Model of an ion on a combination sideband and a blue sideband: lowest level of a sector

A doublet (σz = ±1, σ₊ = σ₋† = |↑⟩⟨↓|) couples to untruncated oscillators a and b. In units of a's quantum,
H = a†a + b†b + 2.5σz + 0.25(abσ₊ + a†b†σ₋) + 0.2(a†σ₊ + aσ₋).
Enclose the lowest energy E among the states that H connects to |0,0,↓⟩ (no quanta in a, none in b).

Bounds are rounded outwards (lower ones down, upper ones up). Gaps, misses and percentage errors come from the printed numbers.

abσ₊ annihilates |0,0,↓⟩, and a†σ₊ and a†b†σ₋ alternately generate |0,0,↓⟩, |1,0,↑⟩, |2,1,↓⟩, |3,1,↑⟩, |4,2,↓⟩, …. In this chain d(n) = ⟨n|H|n⟩ and β(n) = ⟨n−1|H|n⟩², counting sites from 0.
|2j,j,↓⟩: d(2j) = 2j + j − 2.5 = 3j − 2.5, β(2j) = 0.0625j(2j).
|2j+1,j,↑⟩: d(2j+1) = (2j+1) + j + 2.5 = 3j + 3.5, β(2j+1) = 0.04(2j+1).
Thus d = −2.5, 3.5, 0.5, 6.5, 3.5, 9.5, 6.5, 12.5, … and β = 0, 0.04, 0.125, 0.12, 0.5, 0.2, 1.125, 0.28, ….

For any weight q > 0, a link can lower the energy by at most qψ(n)² + (β/q)ψ(n−1)², by a completed square. So H ≥ diag R, with R(n) = d(n) − q(n) − β(n+1)/q(n+1) and q(0) = 0. The weights q(2j) = 1.25(2j) and q(2j+1) = 1.25(2j+1) give
R(2j) = 3j − 2.5 − 1.25(2j) − 0.032 = 0.5j − 2.532,
R(2j+1) = 3j + 3.5 − 1.25(2j+1) − 0.05(j+1) = 0.45j + 2.2.
So R = −2.532, 2.2, −2.032, 2.65, −1.532, … and E ≥ R(0) = −2.532.

Now keep sites 0 to 3 exact. Beyond site 3, R(n) ≥ R(4) = −1.532 ≥ x = −2.5069, so there the pivots of H − x, eliminated inwards by p(n) = d(n) − x − β(n+1)/p(n+1), are at least q(n). From q(4) = 5, rounding down:
p(3): 9.0069 − 0.5/5 → 8.9069
p(2): 3.0069 − 0.12/8.9069 → 2.9934
p(1): 6.0069 − 0.125/2.9934 → 5.9651
p(0): 0.0069 − 0.04/5.9651 → 0.0001
All are positive, so E ≥ −2.5069. The state ψ = (200, −7, 1) has Σψ² = 40050 and Σdψ² = −100000 + 171.5 + 0.5 = −99828, and the links subtract 2(1400√0.04 + 7√0.125) ≥ 564.9, so ⟨H⟩ ≤ (−99828 − 564.9)/40050 ≤ −2.5066.

The coupling lowers the level by S = d(0) − E ≈ 0.00671. Each row is a separate certificate, whose pivots keep more digits than the worked ones.
last site kept | lower (pivots) | upper (chain cut there) | gap/S | time
1 | −2.506716 | −2.506659 | 0.0085 | 4 ms
2 | −2.50670614 | −2.50670563 | 7.6e-5 | 3 ms
3 | −2.5067058456 | −2.5067058432 | 3.6e-7 | 3 ms

The bound −2.532 misses by 377% of S, of which 21% is ⟨R⟩ − R(0) and 79% the dropped squares. Uncertified, ⟨a†a⟩ ≈ 0.00115, ⟨b†b⟩ ≈ 1.57e-5 and ⟨σz⟩ ≈ −0.998.

Second-order perturbation theory about site 0 gives −2.5 − 0.04/6 ≈ −2.506666667, which is too high by 0.58% of S. Fourth order adds (0.04/6²)(0.04/6 − 0.125/3) ≈ −0.000038889, and the sum, −2.506705556, is too high by 0.0043% of S.

With the couplings scaled by λ, new round weights, and the miss and S taken from each row's upper bound:
λ | bound from the least R | E | its miss/S
0.25 | −2.502000 | [−2.500417, −2.500416] | 381%
0.5 | −2.50800 | [−2.50167, −2.50166] | 382%
1.5 | −2.5720 | [−2.5153, −2.5152] | 374%
2 | −2.6280 | [−2.5274, −2.5273] | 369%
3 | −2.7880 | [−2.5634, −2.5633] | 355%